Lehmann's bounds on two ¹A₁ levels of LiHe₂⁵⁺ (equilateral triangle, R = 1 bohr)

Two electrons move in the continuum around fixed nuclei: Li, He(1) and He(2) form an equilateral triangle of side R, where R = 1. In atomic units Ĥ = h₁ + h₂ + 1/r₁₂, with h = −∇²/2 − 3/r_Li − 2/r_He(1) − 2/r_He(2). Energies omit the nuclear repulsion, 4/1 + 2·6/1 = 16. The point group is C2v, with Li at (0, 0, 0.49), He(1) at (0, 0.50, −0.37) and He(2) at (0, −0.50, −0.37). In the sector ¹A₁ (totally symmetric), the levels are E₀ ≤ E₁ ≤ …, with each multiplet counted once. Enclose the lowest few together.

Energy bounds are rounded outwards (lower ones and ρ down, upper ones up), and certified gaps are rounded up. The height above E₀ and its percentage come from the printed bounds.

The states of h below −1.23 are counted by the eigenvalues above 1 of its Birman–Schwinger kernel. Expanding that in 1950 Sturmians, with a bound on the rest, shows that eigenvalue number 30 is at most 0.957, so there are only 29: 12×a₁ + 7×b₂ + 7×b₁ + 3×a₂. Gaussian orbitals |i⟩ approximate those, and 4×a₁ + 2×b₂ + 2×b₁ + a₂ more allow for correlation. Bounds on their residuals prove h ≥ Σ eᵢ|i⟩⟨i| − 1.23(1 − P), where P projects on all 38. These are the main ones used below, with their radius about the centre of charge, their mean inverse distance from each kind of centre (which shows where they sit) and their e:

orbital | √⟨r²⟩ | ⟨1/r_Li⟩ | ⟨1/r_He(1)⟩ | e
1a₁ | 0.659 | 2.59 | 1.29 | −8.902
2a₁ | 0.859 | 1.72 | 1.53 | −6.275
3a₁ | 1.6 | 0.92 | 0.72 | −3.461
4a₁ | 1.6 | 0.81 | 0.84 | −2.927
5a₁ | 2.0 | 0.72 | 0.64 | −2.571
6a₁ | 1.7 | 0.70 | 0.71 | −2.554

Without repulsion a configuration has its bare energy, the sum of its e. A state with an electron outside P is only known to lie above −8.902 − 1.23 = −10.132, a ceiling on every bound from these orbitals. Bazley's projection restores part of the repulsion: by Cauchy–Schwarz, 1/r₁₂ is at least the operator that is (Q r₁₂ Q)⁻¹ on a set Q of configurations and 0 elsewhere, so that replacement lowers every level.

Alone in Q, a configuration is lifted by 1/⟨r₁₂⟩, which is less than its true ⟨1/r₁₂⟩, while the others stay at their bare energies. The lowest few are:

sector | configuration | bare | ⟨r₁₂⟩ | bare + 1/⟨r₁₂⟩ | ⟨1/r₁₂⟩
¹A₁ | (1a₁)² | −8.902 − 8.902 = −17.804 | 0.7918 | −16.54 | 1.69
¹A₁ | 1a₁ 2a₁ | −8.902 − 6.275 = −15.177 | 0.8565 | −14.01 | 1.63
¹A₁ | (2a₁)² | −6.275 − 6.275 = −12.550 | 1.092 | −11.63 | 1.25
¹A₁ | 1a₁ 3a₁ | −8.902 − 3.461 = −12.363 | 1.544 | −11.72 | 0.896
¹A₁ | 1a₁ 4a₁ | −8.902 − 2.927 = −11.829 | 1.671 | −11.23 | 0.801
¹A₁ | 1a₁ 5a₁ | −8.902 − 2.571 = −11.473 | 1.894 | −10.95 | 0.682
¹A₁ | 1a₁ 6a₁ | −8.902 − 2.554 = −11.456 | 1.746 | −10.88 | 0.710

That projection supplies a ρ ≤ Eₙ. Take the lowest n Ritz functions ψ of K correlated Gaussians, with upper bounds λ and residuals r = (Ĥ − λ)ψ. If their matrix of (Ĥ − x)(Ĥ − ρ) has k negative eigenvalues, then at least k levels lie between x and ρ, so Eₙ₋ₖ > x. That is Lehmann's bound. Even with half its kinetic energy, h is certified to stay above −13.8. So with T the electrons' kinetic energy and any s > 0, Ĥ + c ≥ (T + s)/2 for c = 27.6 + s/2. Dividing the product by Ĥ + c gives a weighted bound, in which (ρ + c)μ takes the place of ‖r‖² when x is near λ, for a certified μ ≥ 2⟨r|(T + s)⁻¹|r⟩. For comparison, "one by one" estimates the gap from applying that to single functions from the top down, each taking as its ρ the better of the result for the level above and Bazley's bound on it.

¹A₁ has 16·17/2 (a₁⊗a₁) + 9·10/2 (b₂⊗b₂) + 9·10/2 (b₁⊗b₁) + 4·5/2 (a₂⊗a₂) = 236 configurations. With Q made from the lowest orbitals:

orbitals | size of Q | E₀ ≥ | E₁ ≥ | E₂ ≥
1 | 1 | −16.542 | −15.177 | −12.550
2 | 3 | −16.490 | −13.953 | −12.363
3 | 4 | −16.477 | −13.942 | −12.363
4 | 5 | −16.472 | −13.942 | −12.363
6 | 10 | −16.442 | −13.932 | −11.829
9 | 21 | −16.434 | −13.887 | −11.673
13 | 34 | −16.428 | −13.881 | −11.669
29 | 140 | −16.415 | −13.862 | −11.641
33 | 183 | −16.374 | −13.828 | −11.598
38 | 236 | −16.328 | −13.745 | −11.580

Take n = 2, ρ = −11.58, s = 5 and c = 30.1. In brackets is each Ritz value's gap to its weighted lower bound, with both rounded outwards:

K | λ₀ | λ₁ | seconds
8 | −16.159 (0.704) | −13.510 (1.853) | 0.6
16 | −16.221 (0.198) | −13.589 (0.636) | 1.1
32 | −16.238 (0.042) | −13.620 (0.127) | 2.4
64 | −16.2421 (0.0055) | −13.625 (0.022) | 7.1
128 | −16.24264 (0.00078) | −13.6267 (0.0026) | 22
256 | −16.242706 (0.000070) | −13.62680 (0.00028) | 84

At K = 256, the certified gaps compare with the estimates from the matrix's diagonal alone:

level | ‖r‖²/(ρ − λ) | unweighted gap | μ(ρ + c)/(ρ − λ) | weighted gap | one by one
E₀ | 0.596/4.662706 ≈ 0.13 | 0.13 | 1.74×10⁻⁵·18.52/4.662706 ≈ 6.9×10⁻⁵ | 0.000070 | 0.00011
E₁ | 0.602/2.04680 ≈ 0.29 | 0.30 | 2.94×10⁻⁵·18.52/2.04680 ≈ 0.00027 | 0.00028 | 0.00027

level | leading configurations (uncertified) | best enclosure | height above E₀
E₀ | (1a₁)² 97% | [−16.242776, −16.242706] | —
E₁ | 1a₁ 2a₁ 96% | [−13.62708, −13.62680] | [2.615626, 2.615976] (±0.0067%)